Anderson's cluster bound for the three-state quantum Potts model on the infinite pyrochlore lattice

Each site is bonded to its six nearest neighbours. Each site has one of three colours. A bond with equal colours has energy J, and each change of one site's colour has amplitude −h. Enclose the ground-state energy per site, e₀, for
  (a) J = −3; h = 2
  (b) J = −3; h = 6
  (c) J = −3; h = 9
  (d) J = −3; h = 3

Bounds are rounded outwards (lower ones down, upper ones up). Percentages come from the rounded numbers as printed.

(a) The lattice contains a tetrahedron, with bonds 1–2, 1–3, 1–4, 2–3, 2–4, 3–4. Let K be the same model on this cluster, with J = −3; h = 1. Its couplings total ΣJ = −18, Σh = 4, which is what H has for 2 sites, counting half of each bond at a site. The lattice's symmetries reach every site and every bond, so all copies of K add up to a multiple of H. Hence e₀ is at least K's lowest level divided by that number of sites.

No off-diagonal element is positive, so by Perron–Frobenius some ground state is nonnegative and has every symmetry. Up to the site permutations (1 2 3 4) and (1 2), and renaming the colours, the amplitudes (with their weights) are ψ₁ on AAAA (3), ψ₂ on AAAB (24), ψ₃ on AABB (18), ψ₄ on AABC (36). The weight w counts the configurations that share an amplitude. K is symmetric for the squared norm Σ wψ², and ⟨K⟩ = Σ wψ(Kψ)/Σ wψ². On the amplitudes, K acts as
  (Kψ)₁ = −18ψ₁ − 8ψ₂
  (Kψ)₂ = −ψ₁ − 10ψ₂ − 3ψ₃ − 3ψ₄
  (Kψ)₃ = −4ψ₂ − 6ψ₃ − 4ψ₄
  (Kψ)₄ = −2ψ₂ − 2ψ₃ − 7ψ₄
For any positive ψ, the lowest level is a weighted average of the entry-by-entry ratios Kψ/ψ, as the overlap of ψ with that nonnegative ground state shows. So the least ratio is a lower bound (Barta). ψ = (94, 13, 5, 3) gives Kψ = (−1796, −248, −94, −57), so e₀ ≥ (−898/47)/2 = −449/47 ≥ −9.5532.

For an upper bound, give every site the unnormalized amplitudes (8, 1, 1). Two colours agree with probability 683/726, and the operator that sums all changes of a site's colour has the mean 17/33. With 3 bonds per site, e₀ ≤ −9·(683/726) − 2·(17/33) = −6895/726 ≤ −9.4972.

Hence −9.5532 ≤ e₀ ≤ −9.4972, a gap of 0.86% of the trial energy's depth below the spectrum's mean (at −3).

(b) The lattice contains a tetrahedron, with bonds 1–2, 1–3, 1–4, 2–3, 2–4, 3–4. Let K be the same model on this cluster, with J = −3; h = 3. Its couplings total ΣJ = −18, Σh = 12, which is what H has for 2 sites.

Now
  (Kψ)₁ = −18ψ₁ − 24ψ₂
  (Kψ)₂ = −3ψ₁ − 12ψ₂ − 9ψ₃ − 9ψ₄
  (Kψ)₃ = −12ψ₂ − 6ψ₃ − 12ψ₄
  (Kψ)₄ = −6ψ₂ − 6ψ₃ − 15ψ₄
ψ = (87, 47, 38, 32) gives Kψ = (−2694, −1455, −1176, −990), so e₀ ≥ (−898/29)/2 = −449/29 ≥ −15.4828.

For an upper bound, give every site the unnormalized amplitudes (1, 1, 1). Two colours agree with probability 1/3, and the operator that sums all changes of a site's colour has the mean 2. With 3 bonds per site, e₀ ≤ −9·(1/3) − 6·2 = −15.

Hence −15.4828 ≤ e₀ ≤ −15, a gap of 4.0% of the trial energy's depth below the spectrum's mean (at −3).

(c) The lattice contains a tetrahedron, with bonds 1–2, 1–3, 1–4, 2–3, 2–4, 3–4. Let K be the same model on this cluster, with J = −6; h = 9. Its couplings total ΣJ = −36, Σh = 36, which is what H has for 4 sites.

Now
  (Kψ)₁ = −36ψ₁ − 72ψ₂
  (Kψ)₂ = −9ψ₁ − 27ψ₂ − 27ψ₃ − 27ψ₄
  (Kψ)₃ = −36ψ₂ − 12ψ₃ − 36ψ₄
  (Kψ)₄ = −18ψ₂ − 18ψ₃ − 42ψ₄
ψ = (75, 51, 45, 40) gives Kψ = (−6372, −4347, −3816, −3408), so e₀ ≥ (−1449/17)/4 = −1449/68 ≥ −21.3089.

For an upper bound, give every site the unnormalized amplitudes (1, 1, 1). Two colours agree with probability 1/3, and the operator that sums all changes of a site's colour has the mean 2. With 3 bonds per site, e₀ ≤ −9·(1/3) − 9·2 = −21.

Hence −21.3089 ≤ e₀ ≤ −21, a gap of 1.7% of the trial energy's depth below the spectrum's mean (at −3).

(d) The lattice contains a tetrahedron, with bonds 1–2, 1–3, 1–4, 2–3, 2–4, 3–4. Let K be the same model on this cluster, with J = −6; h = 3. Its couplings total ΣJ = −36, Σh = 12, which is what H has for 4 sites.

Now
  (Kψ)₁ = −36ψ₁ − 24ψ₂
  (Kψ)₂ = −3ψ₁ − 21ψ₂ − 9ψ₃ − 9ψ₄
  (Kψ)₃ = −12ψ₂ − 12ψ₃ − 12ψ₄
  (Kψ)₄ = −6ψ₂ − 6ψ₃ − 18ψ₄
ψ = (20, 5, 3, 2) gives Kψ = (−840, −210, −120, −84), so e₀ ≥ (−42)/4 = −21/2 = −10.5.

For an upper bound, give every site the unnormalized amplitudes (9, 2, 2). Two colours agree with probability 6593/7921, and the operator that sums all changes of a site's colour has the mean 80/89. With 3 bonds per site, e₀ ≤ −9·(6593/7921) − 3·(80/89) ≤ −10.1877.

Hence −10.5 ≤ e₀ ≤ −10.1877, a gap of 4.3% of the trial energy's depth below the spectrum's mean (at −3).